Temple and Schur bounds for Mn₄ as a butterfly

Sites 1, 2 are Mn³⁺ (s = 2); sites 3, 4 are Mn²⁺ (s = 5/2). H = Σ J Sᵢ·Sⱼ over 5 bonds (model values, cm⁻¹):
J = 8 on 1–3
J = −8 on 1–2
J = 6 on 1–4, 2–3, 2–4
Bound E(S), the lowest energy of total spin S, and find the ground state's spin.

Bounds are rounded outwards (lower ones down, upper ones up), and the squared elements w and the terms of Schur's sum are rounded up. Errors and differences come from the printed numbers.

With S(…) summing spins, H is H₀ = −8 S₁·S₂ + 6 S(1,2)·S(3,4) plus V = 2 S₁·S₃. If S(1,2) and S(3,4) have spins a and b, H₀ has Kambe's levels ε = −7 a(a+1) − 3 b(b+1) + 3 S(S+1) + 48. Also 2 S₁·S₃ ≥ −2×2×(5/2 + 1) = −14.

By Weyl, a sector's nth level is at least its nth ε − 14; ρ is this bound for n = 2. Its first Kambe state has ⟨H⟩ = η ≥ E, where each bond of V adds J × projection factors × the dot product of the groups it joins. V's squared elements w to other states follow from 6j symbols, and only nonzero ones are listed. Temple gives E ≥ η − Σw/(ρ − η) if η < ρ. The Schur complement gives E ≥ L if L < ρ and Σ w/(ε − 14 − L) ≤ η − L.

S = 1, 13 multiplets: (a, b) = (4, 5) at ε = −176, (4, 4) at −146, (4, 3) at −122, (3, 4) at −90, …
  η = −176 + 2×(1/2)×(1/2)×(−24) = −188, and ρ = −160.
  To (4, 4) at −146: w = 2²×11/36 < 1.2223
  To (3, 4) at −90: w = 2²×55/36 < 6.1112
  Temple: E ≥ −188 − 7.3335/28 ≥ −188.262.
  Schur: L = −188.117 works, as 1.2223/28.117 + 6.1112/84.117 ≤ 0.04348 + 0.07266 = 0.11614 ≤ 0.117.

S = 2, 18 multiplets: (a, b) = (4, 5) at ε = −164, (4, 4) at −134, (4, 3) at −110, (3, 5) at −108, …
  η = −164 + 2×(1/2)×(1/2)×(−22) = −175, and ρ = −148.
  To (4, 4) at −134: w = 2²×7/8 = 3.5
  To (3, 5) at −108: w = 2²×3/4 = 3
  To (3, 4) at −78: w = 2²×11/8 = 5.5
  Temple: E ≥ −175 − 12/27 ≥ −175.445.
  Schur: L = −175.251 works, as 3.5/27.251 + 3/53.251 + 5.5/83.251 ≤ 0.1285 + 0.0564 + 0.0661 = 0.251 ≤ 0.251.

Diagonalization certifies −188.103230 ≤ E(1) ≤ −188.103229. Errors from that upper end, relative to η − E ≈ −188 + 188.103229 = 0.103229, with Schur and Ritz keeping the lowest Kambe states exactly:
  Weyl: ≥ −190 (1837%)
  Temple: ≥ −188.262 (154%)
  1 state: ≥ −188.117 (13%), ≤ −188 (100%)
  2 states: ≥ −188.1082 (4.8%), ≤ −188.037 (64%)
  3 states: ≥ −188.1082 (4.8%), ≤ −188.037 (64%)
  5 states: ≥ −188.103236 (<0.01%), ≤ −188.103143 (0.083%)
Second-order perturbation theory, −188 − 1.2223/30 − 6.1112/86 ≈ −188.1118, is too low by 8.3% of η − E.

For other spins Weyl gives E(0) ≥ −166 from (4, 4), E(3) ≥ −160 from (4, 5), E(4) ≥ −136 from (4, 5), and no less for the rest. So S = 1 is lowest, by between −175.251 + 188.103229 = 12.852229 and −175 + 188.10323 = 13.10323 cm⁻¹.